Charge transfer with five strictly correlated electrons on 10 sites of a square lattice

A finite lattice model has five electrons, at most one per site. The sites are A (2,0), B (0,1), C (1,1), D (2,1), E (0,2), F (1,2), G (2,2), H (3,2), J (1,3), K (2,3):

      A
  B C D
  E F G H
    J K

The gate-screened pair energy 200(1/r − 1/√(r² + 4)) is rounded to w = 111, 60, 29, 23, 13, 11, 10 at squared distances r² = 1, 2, 4, 5, 8, 9, 10. For 0 ≤ x ≤ 0.8 the mean occupations are ρ = A 0.35, B 0.2 + x, C 0.35, D 0.6, E 0.3, F 0.4, G 0.85, H 1 − x, J 0.35, K 0.6. A plan is a mixture of configurations (lists of occupied sites) with these means, and V(x) is the least mean repulsion of any plan.

The pair energies are
   B   C   D   E   F   G   H   J   K
A 23  60 111  13  23  29  23  10  11
B    111  29 111  60  23  10  23  13
C        111  60 111  60  23  29  23
D             23  60 111  60  23  29
E                111  29  11  60  23
F                    111  29 111  60
G                        111  60 111
H                             23  60
J                                111

Lower bounds. For a potential u on the sites, let c be the least of repulsion minus summed u over the 252 configurations. Averaging over a plan gives V(x) ≥ c + Σ u_i ρ_i(x), a line of slope u_B − u_H. Each u below is optimal at the stated x, and a configuration that attains c is in brackets.
1. At x = 0, u = (26, 0, 143, 200, 52, 226, 332, 135, 81, 138) has c = 428 − 717 = −289 (ACGHJ) and Σuρ = 813.5 − 135x, so V ≥ 524.5 − 135x.
2. At x = 0.8, u = (0, 145, 205, 143, 126, 231, 242, 45, 57, 67) has c = 428 − 649 = −221 (ABCGJ) and Σuρ = 627.6 + 100x, so V ≥ 406.6 + 100x.
3. Lines 1 and 2 cross at x ≈ 0.50, where u = (0, 82, 143, 143, 64, 170, 242, 45, 58, 67) has c = 428 − 525 = −97 (ABCGJ) and Σuρ = 550.65 + 37x, so V ≥ 453.65 + 37x.
4. Lines 1 and 3 cross at x ≈ 0.41, where u = (0, 0, 116, 161, 38, 181, 289, 92, 51, 96) has c = 442 − 562 = −120 (ABFGH) and Σuρ = 634.1 − 92x, so V ≥ 514.1 − 92x.
5. Lines 2 and 3 cross at x ≈ 0.75, where u = (0, 83, 143, 143, 64, 169, 242, 45, 57, 67) has c = 428 − 525 = −97 (ABCGJ) and Σuρ = 550.1 + 38x, so V ≥ 453.1 + 38x.
6. Lines 1 and 4 cross at x ≈ 0.24, where u = (12, 0, 116, 173, 38, 181, 301, 104, 51, 108) has c = 442 − 598 = −156 (ABFGH) and Σuρ = 674.9 − 104x, so V ≥ 518.9 − 104x.
7. Lines 3 and 4 cross at x ≈ 0.47, where u = (0, 45, 156, 156, 38, 181, 253, 56, 56, 65) has c = 442 − 535 = −93 (ABFGH) and Σuρ = 570.65 − 11x, so V ≥ 477.65 − 11x.
8. Lines 1 and 6 cross at x ≈ 0.18, where u = (22, 0, 127, 184, 48, 210, 320, 123, 69, 126) has c = 442 − 675 = −233 (ABFGH) and Σuρ = 755.7 − 123x, so V ≥ 522.7 − 123x.

Upper bounds. At both ends, and wherever the highest line changes, a plan attains it:
x = 0: 0.3 ACGHJ + 0.2 DEGHK + 0.15 BDFHK + 0.15 DFGHK + 0.05 AFGHK + 0.05 BDFGH + 0.05 CEGHK + 0.05 DEGHJ costs 0.3·428 + 0.2·568 + 0.15·410 + 0.15·742 + 0.05·568 + 0.05·604 + 0.05·511 + 0.05·511 = 524.5.
Lines 1 and 8, x = 1.8/12 = 0.15: 0.3 ACGHJ + 0.2 DEGHK + 0.15 BDFGK + 0.15 BDFHK + 0.05 AFGHK + 0.05 BDFGH + 0.05 CEGHK + 0.05 DEGHJ costs 0.3·428 + 0.2·568 + 0.15·607 + 0.15·410 + 0.05·568 + 0.05·604 + 0.05·511 + 0.05·511 = 504.25.
Lines 8 and 6, x = 3.8/19 = 0.2: 0.3 ACGHJ + 0.2 BDFGK + 0.2 DEGHK + 0.15 BDFHK + 0.05 ABFGH + 0.05 CEGHK + 0.05 DEGHJ costs 0.3·428 + 0.2·607 + 0.2·568 + 0.15·410 + 0.05·442 + 0.05·511 + 0.05·511 = 498.1.
Lines 6 and 4, x = 4.8/12 = 0.4: 0.2 ACEGK + 0.2 BDFGK + 0.2 BDGHJ + 0.15 BDFHK + 0.1 ACGHJ + 0.05 ABFGH + 0.05 CEGHK + 0.05 DEGHJ costs 0.2·419 + 0.2·607 + 0.2·473 + 0.15·410 + 0.1·428 + 0.05·442 + 0.05·511 + 0.05·511 = 477.3.
Lines 4 and 7, x = 36.45/81 = 0.45: 0.25 ACEGK + 0.25 BDGHJ + 0.2 BDFGK + 0.15 BDFHK + 0.05 ABFGH + 0.05 ACGHJ + 0.05 CEGHJ costs 0.25·419 + 0.25·473 + 0.2·607 + 0.15·410 + 0.05·442 + 0.05·428 + 0.05·466 = 472.7.
Lines 7 and 3, x = 24/48 = 0.5: 0.25 ACEGK + 0.25 BDGHJ + 0.2 BDFGK + 0.15 BDFHK + 0.05 ABFGH + 0.05 ACEGJ + 0.05 BCGHJ costs 0.25·419 + 0.25·473 + 0.2·607 + 0.15·410 + 0.05·442 + 0.05·410 + 0.05·473 = 472.15.
Lines 3 and 5, x = 0.55: 0.25 ACEGK + 0.2 BDFGK + 0.2 BDGHJ + 0.15 BDFHK + 0.05 ABCGJ + 0.05 ABFGH + 0.05 BCGHJ + 0.05 BDEGJ costs 0.25·419 + 0.2·607 + 0.2·473 + 0.15·410 + 0.05·428 + 0.05·442 + 0.05·473 + 0.05·492 = 474.
Lines 5 and 2, x = 46.5/62 = 0.75: 0.25 ABCGJ + 0.2 BDEGK + 0.2 BDFGK + 0.15 BDFHK + 0.05 ABFGH + 0.05 ACEGK + 0.05 BCGHJ + 0.05 BDEGJ costs 0.25·428 + 0.2·502 + 0.2·607 + 0.15·410 + 0.05·442 + 0.05·419 + 0.05·473 + 0.05·492 = 481.6.
x = 0.8: 0.3 ABCGJ + 0.2 BDEGK + 0.2 BDFGK + 0.15 BDFHK + 0.05 ABFGH + 0.05 BCEGK + 0.05 BDEGJ costs 0.3·428 + 0.2·502 + 0.2·607 + 0.15·410 + 0.05·442 + 0.05·564 + 0.05·492 = 486.6.
Mixing neighbouring plans attains it in between, so V is exact throughout. Its greatest sag below its end-to-end chord is 30.48, and relative to that the largest gap was 51% with 2 lines, 24% with 3, 6.2% with 4 or 5, 4.9% with 6 and 1.2% with 7.

At a kink two potentials are optimal, so their difference stops a combination of counts n from fluctuating:
x | slope | in every optimal plan
0.15 | −135 → −123 | 3n(B) + 2n(AE) − n(CDF) = 1, and also n(ABE) = 1
0.2 | −123 → −104 | 19n(B) + 9n(AE) + 8n(CD) + n(JK) − 10n(F) = 18, and also n(ABCDE) = 2
0.4 | −104 → −92 | n(BCEFJ) = 2
0.45 | −92 → −11 | 45n(B) + 40n(C) + 5n(J) − 5n(D) − 31n(K) − 36n(GH) = −27, and also n(BC) = 1
0.5 | −11 → 37 | 48n(B) + 37n(E) + 13n(JK) + 11n(A) − 2n(CD) = 59, and also n(BE) = 1
0.55 | 37 → 38 | n(B) − n(FJ) = 0
0.75 | 38 → 100 | n(BCEF) = 2
For any bias b between −92 and −11, V(x) − bx is least at x = 0.45.